Weighted clusters for the spin-1/2 Heisenberg model on a bond-depleted body-centred cubic lattice, J = (1, 1, 1, 1)

Spins 1/2 sit on an infinite body-centred cubic lattice with 1/4 of its bonds removed. Its 3D cell has three sites (A, B1, B2), and B2(1,1,0) is B2 shifted by (1,1,0) cells. Each cell's nine bonds form four symmetry classes:
class 1, J₁ = 1: A–B1, A–B2(1,1,0) (making three-site paths)
class 2, J₂ = 1: A–B1(1,0,0), A–B1(0,1,0), A–B2(1,0,0), A–B2(0,1,0) (making one-dimensional strands)
class 3, J₃ = 1: B1–B2(0,0,1) (making dimers)
class 4, J₄ = 1: A–B1(1,1,0), A–B2 (making three-site paths)
H = Σ J Sᵢ·Sⱼ counts each bond once, with ħ = 1. Bound the ground-state energy per site, e.

Bounds are rounded outwards (lower ones down, upper ones up). Unless stated otherwise, gaps and percentages come from the printed numbers.

Let c₁, c₂, c₃, c₄ be the means of ⟨S·S⟩ over each class. Then e = (2/3)c₁ + (4/3)c₂ + (1/3)c₃ + (2/3)c₄. Adding angular momenta shows c₁ + 2c₂ + c₃ + c₄ ≥ −7/4 on a five-arm star (B1, A, A(−1,0,0), A(0,−1,0), B2(0,0,1), A(−1,−1,0)) and 2c₁ + 4c₂ + 2c₄ ≥ −5/2 on an eight-arm star. Multiplying by 1/3 and 1/6 and summing gives e ≥ −1.0000.

Any state bounds e from above. These repeat a unit along the given cell vectors, perhaps with commuting or disjoint gates on top, so that interval arithmetic can evaluate them on the infinite lattice.
optimized unit | repeated by | e ≤
six unentangled spins | (1,1,−2) (1,0,0) (0,1,0) | −0.75 + 10⁻⁶
six spins with 18 commuting gates exp(−iθSᶻSᶻ), one a bond, in local axes | (1,1,−2) (1,0,0) (0,1,0) | −0.8786
one 6-site cluster | (1,1,−2) (1,0,0) (0,1,0) | −0.7929
one 6-site cluster joined by two 3-site gates | (1,1,−2) (1,0,0) (0,1,0) | −0.8224

For Anderson's cluster bound, spread one cell's total couplings, 2 for c₁, 4 for c₂, 1 for c₃ and 2 for c₄, over the matching terms in a cluster, to make an operator W. Averaged over its symmetry copies, ⟨W⟩ = 3e in the ground state, so e ≥ λ/3 for its lowest eigenvalue λ. The weights can be tuned, and other terms added with weights that cancel over equivalent places, since neither changes that average. These are six of 50 clusters tried with tuned weights, each the best trade-off of bound and simplicity in its size range, except V, picked as a weaker contrast:
I, B1 with its five neighbours and one further site: B1, A(−1,−1,0), A, B2(0,0,1), B2, A(−1,0,0), A(0,−1,0)
II, a square with four of its 16 neighbours: A, B1, A(−1,−1,0), B2, A(−1,0,0), A(0,−1,0), B1(0,0,−1), B2(0,0,1)
III, A with its eight neighbours and two further sites: A, B1, B2(1,1,0), B2, B1(1,1,0), B2(0,0,1), B1(1,1,−1), B1(1,0,0), B1(0,1,0), B2(1,0,0), B2(0,1,0)
IV, a class-1 bond with its eleven neighbours: A, B1, B2, A(−1,−1,0), B2(0,0,1), B1(1,1,0), A(−1,0,0), A(0,−1,0), B1(1,0,0), B1(0,1,0), B2(1,1,0), B2(1,0,0), B2(0,1,0)
V, A with its eight neighbours and four further sites: A, B1, B2(1,1,0), B2, B1(1,1,0), B1(1,0,0), B1(0,1,0), B2(1,0,0), B2(0,1,0), A(1,−1,0), A(−1,1,0), B2(0,0,1), B1(1,1,−1)
VI, a class-1 bond with its eleven neighbours and one further site: A, B1, B2, A(−1,−1,0), B2(0,0,1), B1(1,1,0), A(−1,0,0), A(0,−1,0), B1(1,0,0), B1(0,1,0), B2(1,1,0), B2(1,0,0), B2(0,1,0), A(1,1,0)

The table has certified lower bounds on e, with the number of free weights in brackets. The gap is from a row's best bound to the best trial state's energy, relative to that energy's magnitude, 0.8786.
cluster | sites | bonds by class | equal weights | tuned weights | added pair terms | added four-site terms | gap | seconds
I | 7 | 2+4+1+2 | −1.0776 | −1.0644 (3) | −1.0644 (4) | −1.0644 (14) | 21% | <0.1
II | 8 | 2+4+2+2 | −1.0605 | none free | none free | none free | 21% | 0.1
III | 11 | 2+4+2+2 | −0.9996 | none free | −0.9781 (2) | none free | 11% | 0.2
IV | 13 | 5+8+1+5 | −1.0541 | −0.9793 (9) | −0.9660 (21) | not run | 9.9% | 2
V | 13 | 2+8+2+2 | −1.1107 | −0.9996 (1) | −0.9781 (3) | not run | 11% | 0.6
VI | 14 | 6+8+1+6 | −1.0843 | −0.9793 (11) | −0.9653 (28) | not run | 9.9% | 5
On VI, tuned weights close 51% of the gap from −1.0843 and added pair terms 6.8%.

Number the sites of IV from 1 to 13. Each row's terms share its weight evenly.
for | terms | equal weight | mean in a ground state of that W | tuned weight
c₁ | 1–2 | 0.4 | −0.193 | 1.3
c₁ | 1–11 | 0.4 | −0.289 | 0.7
c₁ | 3–4 | 0.4 | −0.462 | 0
c₁ | 7–13, 8–12 | 0.8 | −0.410 | 0
c₂ | 1–9, 1–10 | 1 | −0.326 | 1.5
c₂ | 1–12, 1–13 | 1 | −0.326 | 1.5
c₂ | 2–7, 2–8 | 1 | −0.229 | 1
c₂ | 3–7, 3–8 | 1 | −0.331 | 0
c₃ | 2–5 | 1 | −0.599 | 1
c₄ | 1–3 | 0.4 | −0.254 | 0.7
c₄ | 1–6 | 0.4 | −0.289 | 0.8
c₄ | 2–4 | 0.4 | −0.252 | 0.5
c₄ | 7–10, 8–9 | 0.8 | −0.410 | 0
Equal weights let c₁ be −0.462 on 3–4 but −0.193 on the equivalent 1–2. Tuning gives these two terms the weights 0 and 1.3, and both means become −0.302 in a mixture of the tuned W's lowest states. For total Sᶻ = 1/2, 3/2, 5/2, 7/2, 9/2, W's lowest levels are −2.9387, −2.9387, −2.8800, −2.7886, −2.6471, and no other sector goes below the least of them. With these rounded weights, interval Cholesky factorization proves W ≥ −2.9388, so e ≥ −0.9796. The table's −0.9793 comes from a separate certificate, with the weights tuned to seven decimals.

That optimum still tells apart operators that the lattice makes equivalent. Added terms equalize the sets (a), (b) and (c) in turn, each the best of up to four tried, using six of the twelve further free weights.
set | added terms | mean just before its turn | weight
(a) | S·S on 2–9, 2–10 | 0.218 | −0.994
(a) | S·S on 3–12, 3–13 | 0.250 | 0.238
(a) | S·S on 6–9, 6–10 | 0.250 | 0.588
(a) | S·S on 11–12, 11–13 | 0.250 | 0.168
(b) | S·S on 2–6 | 0.207 | −0.328
(b) | S·S on 3–11 | 0.250 | 0.328
(c) | S·S on 2–3 | 0.219 | −0.523
(c) | S·S on 6–11 | 0.240 | 0.054
(c) | S·S on 9–12, 10–13 | 0.243 | 0.469
The 13 earlier weights are now 1.21, 0.831, −0.051, 0.01, 1.607, 1.701, 0.779, −0.087, 1, 0.81, 0.836, 0.404, −0.05. With this rounding, W ≥ −2.9036, so e ≥ −0.9679, a gain of 0.0117. With unrounded weights, the three steps bring 63%, 21% and 16% of the gain. The table's −0.9660 comes from a separate certificate, with all 21 free weights tuned to seven decimals.

The best lower bound is the table's entry for VI with added pair terms, whose certificate isn't printed. So −0.9653 ≤ e ≤ −0.8786, which is 0.1286 to 0.2153 below the unentangled state's −0.75. Quantum Monte Carlo on 1152 sites at temperature 1/40 gives an uncertified −0.8955 ± 0.0001, 81% of the way from the lower bound to the upper.
uncertified mean | optimum of cluster VI | best trial state | difference × coefficient in e
c₁ | −0.3000 | −0.2881 | 0.0079
c₂ | −0.3078 | −0.2881 | 0.0263
c₃ | −0.4417 | −0.3311 | 0.0369
c₄ | −0.3113 | −0.2881 | 0.0155
The last column adds up to 0.0866, which differs from cluster VI's gap of 0.0867 owing to rounding.

Retuning cluster IV, without added terms, at other values of J₃ gives these bounds, beside its uncertified means:
J₃ | e ≥ | c₁ | c₂ | c₃ | c₄
0.25 | −0.8653 | −0.31 | −0.31 | −0.43 | −0.31
0.5 | −0.9022 | −0.30 | −0.31 | −0.45 | −0.31
0.75 | −0.9404 | −0.30 | −0.31 | −0.46 | −0.31
1.25 | −1.0185 | −0.30 | −0.31 | −0.47 | −0.31
1.5 | −1.0579 | −0.30 | −0.31 | −0.47 | −0.31
2 | −1.1369 | −0.30 | −0.31 | −0.47 | −0.31
Used as a trial state at another J₃, the original ground state has energy e + ((1/3)c₃)(J₃ − 1), which can't be below that row's bound. Since e ≤ −0.8786, J₃ = 0.25 gives c₃ ≤ (−0.8653 + 0.8786)/(−0.25) ≤ −0.053.